Anticommutators of three-fermion operators for the Hubbard model on an infinite decorated chain of three sites per cell

The number of electrons is free. h is the hopping below for each spin, plus U(n↑ − ½)(n↓ − ½) on each site of one cell. H is the sum of h over all shifts of the site numbers by multiples of 3. Enclose the ground-state energy per cell, e₀, for
  (a) the hopping (−c₁†c₂ − 2c₂†c₃ − c₂†c₅ − c₂†c₆ − c₃†c₄ − 4c₃†c₅ + h.c.), with U = 32
  (b) the hopping (−c₁†c₂ − 3c₂†c₃ − c₂†c₅ − c₂†c₆ − 4c₃†c₄ − 3c₃†c₅ + h.c.), with U = 8
  (c) the hopping (−4c₁†c₂ − 3c₂†c₃ − 4c₂†c₅ − 4c₂†c₆ − 4c₃†c₄ − 3c₃†c₅ + h.c.), with U = 8
  (d) the hopping (−4c₁†c₂ − c₂†c₃ − 4c₂†c₅ − c₂†c₆ − 4c₃†c₄ − 3c₃†c₅ + h.c.), with U = 8, 32, 32 site by site

Bounds are rounded outwards (lower ones down, upper ones up). Percentages come from the rounded numbers as printed.

(a) For the annihilator χ of one site and spin, let ζ = 2n − 1 for the opposite spin there. Let η be (U/8)ζχ plus each neighbour's annihilator times a share of that bond's hopping. Then η†η + ηη† is the number r², the sum of the squared coefficients. With A = rχ + η and B = rχ − η, A†A + BB† = 2r(r + K), where K is the site's shares of the bonds plus half its interaction. So K ≥ −r. Take, for one translate of each site,
  at c₄, η = 4ζc₄ − (1/2)c₃ − (1/2)c₅, r² = 16 + 1/4 + 1/4 = 33/2
  at c₅, η = 4ζc₅ − (1/2)c₂ − 2c₃ − (1/2)c₄ − c₆ − (1/2)c₈ − (1/2)c₉, r² = 16 + 1/4 + 4 + 1/4 + 1 + 1/4 + 1/4 = 22
  at c₆, η = 4ζc₆ − (1/2)c₂ − c₅ − (1/2)c₇ − 2c₈, r² = 16 + 1/4 + 1 + 1/4 + 4 = 43/2
Each bond's two shares add up to its hopping, so H is the sum of the K over sites and spins, and e₀ ≥ −2(√66/2 + √22 + √86/2) = −2√22 − √66 − √86 ≥ −26.7785.

For an upper bound, use a product of dimers, between which hopping has mean 0. A dimer with hopping t and repulsions U and U′ has the ground-state energy −√(4t² + (U + U′)²/16), and a lone electron has −U/4. Take the dimer 3–5 in every cell, and one electron on each remaining site. Then e₀ ≤ −√(64 + 256) − 8 = −8 − 8√5 ≤ −25.8885.

Hence −26.7785 ≤ e₀ ≤ −25.8885, a gap of 47% of the trial energy's depth below the level of separate atoms (at −24).

(b) Take, for one translate of each site,
  at c₄, η = ζc₄ − c₃ − (1/2)c₅, r² = 1 + 1 + 1/4 = 9/4
  at c₅, η = ζc₅ − (1/2)c₂ − c₃ − (1/2)c₄ − c₆ − (1/2)c₈ − (1/2)c₉, r² = 1 + 1/4 + 1 + 1/4 + 1 + 1/4 + 1/4 = 4
  at c₆, η = ζc₆ − (1/2)c₂ − 2c₅ − 3c₇ − 2c₈, r² = 1 + 1/4 + 4 + 9 + 4 = 73/4
So e₀ ≥ −2(3/2 + 2 + √73/2) = −7 − √73 ≥ −15.5441.

Take the dimers 3–4, 5–8 and 6–7, repeated every six sites. Averaging over two cells, e₀ ≤ (−√(64 + 16) − √(4 + 16) − √(64 + 16))/2 = −5√5 ≤ −11.1803.

Hence −15.5441 ≤ e₀ ≤ −11.1803, a gap of 84% of the trial energy's depth below the level of separate atoms (at −6).

(c) Take, for one translate of each site,
  at c₄, η = ζc₄ − (3/2)c₃ − c₅, r² = 1 + 9/4 + 1 = 17/4
  at c₅, η = ζc₅ − 2c₂ − 2c₃ − 3c₄ − 2c₆ − 2c₈ − (5/2)c₉, r² = 1 + 4 + 4 + 9 + 4 + 4 + 25/4 = 129/4
  at c₆, η = ζc₆ − (3/2)c₂ − c₅ − (5/2)c₇ − c₈, r² = 1 + 9/4 + 1 + 25/4 + 1 = 23/2
So e₀ ≥ −2(√17/2 + √129/2 + √46/2) = −√17 − √46 − √129 ≥ −22.2633.

Take the dimers 3–4, 5–8 and 6–7, repeated every six sites. Averaging over two cells, e₀ ≤ (−√(64 + 16) − √(64 + 16) − √(64 + 16))/2 = −6√5 ≤ −13.4164.

Hence −22.2633 ≤ e₀ ≤ −13.4164, a gap of 119% of the trial energy's depth below the level of separate atoms (at −6).

(d) Take, for one translate of each site,
  at c₄, η = ζc₄ − c₃ − c₅, r² = 1 + 1 + 1 = 3
  at c₅, η = 4ζc₅ − 2c₂ − (3/2)c₃ − 3c₄ − (1/2)c₆ − 2c₈ − (1/2)c₉, r² = 16 + 4 + 9/4 + 9 + 1/4 + 4 + 1/4 = 143/4
  at c₆, η = 4ζc₆ − (1/2)c₂ − (1/2)c₅ − 3c₇ − (3/2)c₈, r² = 16 + 1/4 + 1/4 + 9 + 9/4 = 111/4
So e₀ ≥ −2(√3 + √143/2 + √111/2) = −2√3 − √111 − √143 ≥ −25.9581.

Take the dimers 3–4, 5–8 and 6–7, repeated every six sites. Averaging over two cells, e₀ ≤ (−√(64 + 100) − √(64 + 256) − √(64 + 100))/2 = −4√5 − 2√41 ≤ −21.7505.

Hence −25.9581 ≤ e₀ ≤ −21.7505, a gap of 112% of the trial energy's depth below the level of separate atoms (at −18).